Does a stack of four dielectric layers reflect at every angle up to 45°?

An infinite stack of period 1 has thicknesses d = 0.6, 0.2, 0.1 and 0.1 and permittivities ε = 5, 2, 5 and 8. Let ν be the period over the vacuum wavelength, and λ = (2πν)². Light that has angle θ in vacuum obeys −(p u′)′ = λ w u, with p = 1 and w = ε − sin²θ for TE waves, or p = 1/ε and w = 1 − sin²θ/ε for TM waves. The first gap runs from ν₁ to ν₂. Is any frequency in it for both polarizations and all θ ≤ 45°?

Bounds are rounded outwards (lower ones down, upper ones up). Percentages come from the printed numbers.

As θ grows w falls, so by min–max every edge rises, and only ν₂ at 0° and ν₁ at 45° matter. At 0° the two polarizations have the same bands, so start there with TE. The edges are the two lowest antiperiodic eigenvalues λⱼ = 1/xⱼ, and by Hadamard's theorem the period's transfer matrix has (2 + tr T)/4 = Π(1 − λxⱼ). A layer with r = d/p, m = wd and φ² = λrm multiplies (u, pu′) by [[cos φ, r sin φ/φ], [−λm sin φ/φ, cos φ]]. The running product T is a power series with exact rational coefficients, shown here cut short and rounded:

through layer | r | m | T₁₁ | T₁₂ | T₂₁ | T₂₂
1 | 0.6 | 3 | 1 − 0.9λ + 0.135λ² | 0.6 − 0.18λ | −3λ + 0.9λ² | 1 − 0.9λ + 0.135λ²
2 | 0.2 | 0.4 | 1 − 1.54λ + 0.35927λ² | 0.8 − 0.38667λ | −3.4λ + 1.3853λ² | 1 − 1.18λ + 0.24647λ²
3 | 0.1 | 0.5 | 1 − 1.905λ + 0.53924λ² | 0.9 − 0.5255λ | −3.9λ + 2.2445λ² | 1 − 1.605λ + 0.47274λ²
4 | 0.1 | 0.8 | 1 − 2.335λ + 0.84535λ² | 1 − 0.72333λ | −4.7λ + 3.9352λ² | 1 − 2.365λ + 0.96720λ²

The full, unrounded product has
(2 + tr T)/4 ≈ 1 − 1.175 λ + 0.4531396 λ² − 0.06911111 λ³ + 0.005621085 λ⁴ − 0.0002839556 λ⁵ + …

The xⱼ are the Green's operator's eigenvalues, all positive, and Newton's identities give its traces sₙ = Σ xⱼⁿ:
s₁ = Σr Σm/4 = 1×4.7/4 = 1.175
s₂ ≈ 1.175 s₁ − 0.4531396 × 2 ≈ 0.4743458
s₃ ≈ 1.175 s₂ − 0.4531396 s₁ + 0.06911111 × 3 ≈ 0.2322506
s₄ ≈ 1.175 s₃ − 0.4531396 s₂ + 0.06911111 s₁ − 0.005621085 × 4 ≈ 0.1166708
s₅ ≈ 1.175 s₄ − 0.4531396 s₃ + 0.06911111 s₂ − 0.005621085 s₁ + 0.0002839556 × 5 ≈ 0.05944381

Since x₁ ≤ s₁, ν₁ ≥ 0.146 (Lyapunov, Krein). The ratio sₙ/sₙ₋₁ bounds x₁ from below, being a weighted mean of the xⱼ. Likewise the roots of (s₃ − xs₂)(s₅ − xs₄) = (s₄ − xs₃)² are Ritz values, and bound x₁ and x₂ from below. From these s₂ to s₅, x² − 0.784656x + 0.138224 ≈ 0, so x₁ ≥ 0.51761 and x₂ ≥ 0.267. Each leaves less of s₅ for the other: x₁⁵ + x₂⁵ ≤ s₅, with x₂ ≤ x₁, gives x₁ ≤ 0.56600 and x₂ ≤ 0.468. The exact traces confirm all four. Without rounding, in terms of ν = 1/(2π√x), and ending at other traces, against a true gap of about 0.03014 (uncertified, from the roots of 2 + tr T):

last trace | ν₁ | ν₂ | share of the gap proved
1 | ≥ 0.146 | ≥ 0.207 | none
2 | [0.191, 0.251] | ≥ 0.228 | none
3 | [0.202, 0.228] | ≥ 0.228 | none
4 | [0.208, 0.225] | [0.230, 0.661] | 16.6%
5 | [0.2115, 0.2213] | [0.232, 0.308] | 35.5%
6 | [0.2151, 0.2175] | [0.240, 0.254] | 74.7%
7 | [0.21607, 0.21633] | [0.2453, 0.2472] | 96.1%
8 | [0.216175, 0.216202] | [0.24619, 0.24644] | 99.5%
9 | [0.2161857, 0.2161883] | [0.246309, 0.246340] | 99.9%

For TM at 45°:

through layer | r | m | T₁₁ | T₁₂ | T₂₁ | T₂₂
1 | 3 | 0.54 | 1 − 0.81λ + 0.10935λ² | 3 − 0.81λ | −0.54λ + 0.1458λ² | 1 − 0.81λ + 0.10935λ²
2 | 0.4 | 0.15 | 1 − 1.056λ + 0.19428λ² | 3.4 − 1.228λ | −0.69λ + 0.285λ² | 1 − 1.29λ + 0.2598λ²
3 | 0.5 | 0.09 | 1 − 1.4235λ + 0.36321λ² | 3.9 − 1.9533λ | −0.78λ + 0.39624λ² | 1 − 1.6185λ + 0.40172λ²
4 | 0.8 | 0.09375 | 1 − 2.085λ + 0.74162λ² | 4.7 − 3.4043λ | −0.87375λ + 0.560115λ² | 1 − 2.0216λ + 0.65034λ²

The full, unrounded product has
(2 + tr T)/4 ≈ 1 − 1.02665625 λ + 0.3479899 λ² − 0.04682393 λ³ + 0.003364714 λ⁴ − 0.0001502519 λ⁵ + …

s₁ = Σr Σm/4 = 4.7×0.87375/4 = 1.02665625
s₂ ≈ 1.02665625 s₁ − 0.3479899 × 2 ≈ 0.3580433
s₃ ≈ 1.02665625 s₂ − 0.3479899 s₁ + 0.04682393 × 3 ≈ 0.1507932
s₄ ≈ 1.02665625 s₃ − 0.3479899 s₂ + 0.04682393 s₁ − 0.003364714 × 4 ≈ 0.06483055
s₅ ≈ 1.02665625 s₄ − 0.3479899 s₃ + 0.04682393 s₂ − 0.003364714 s₁ + 0.0001502519 × 5 ≈ 0.02814603

From these s₂ to s₅, x² − 0.636656x + 0.0870643 ≈ 0, so x₁ ≥ 0.43777 and x₂ ≥ 0.198. Then x₁ ≤ 0.48859 and x₂ ≤ 0.414. The exact traces confirm all four. Without rounding, in terms of ν = 1/(2π√x), and ending at other traces, against a true gap of about 0.02493:

last trace | ν₁ | ν₂ | share of the gap proved
1 | ≥ 0.157 | ≥ 0.222 | none
2 | [0.205, 0.270] | ≥ 0.244 | none
3 | [0.218, 0.246] | ≥ 0.244 | none
4 | [0.224, 0.243] | [0.246, 0.784] | 12.0%
5 | [0.227, 0.241] | [0.247, 0.357] | 24.1%
6 | [0.2324, 0.2369] | [0.252, 0.271] | 60.6%
7 | [0.23435, 0.23494] | [0.2582, 0.2609] | 93.3%
8 | [0.234596, 0.234656] | [0.25936, 0.25971] | 99.1%
9 | [0.2346206, 0.2346268] | [0.259526, 0.259569] | 99.9%

So ν₁ at 45° lies in [0.2346206, 0.2346268] for TM, and nine traces likewise put it in [0.22702, 0.22703] for TE, against [0.246309, 0.246340] for ν₂ at 0°. Hence 0.2346268 < ν < 0.246309 is in the gap throughout, which is 39% of the gap proved at 0°.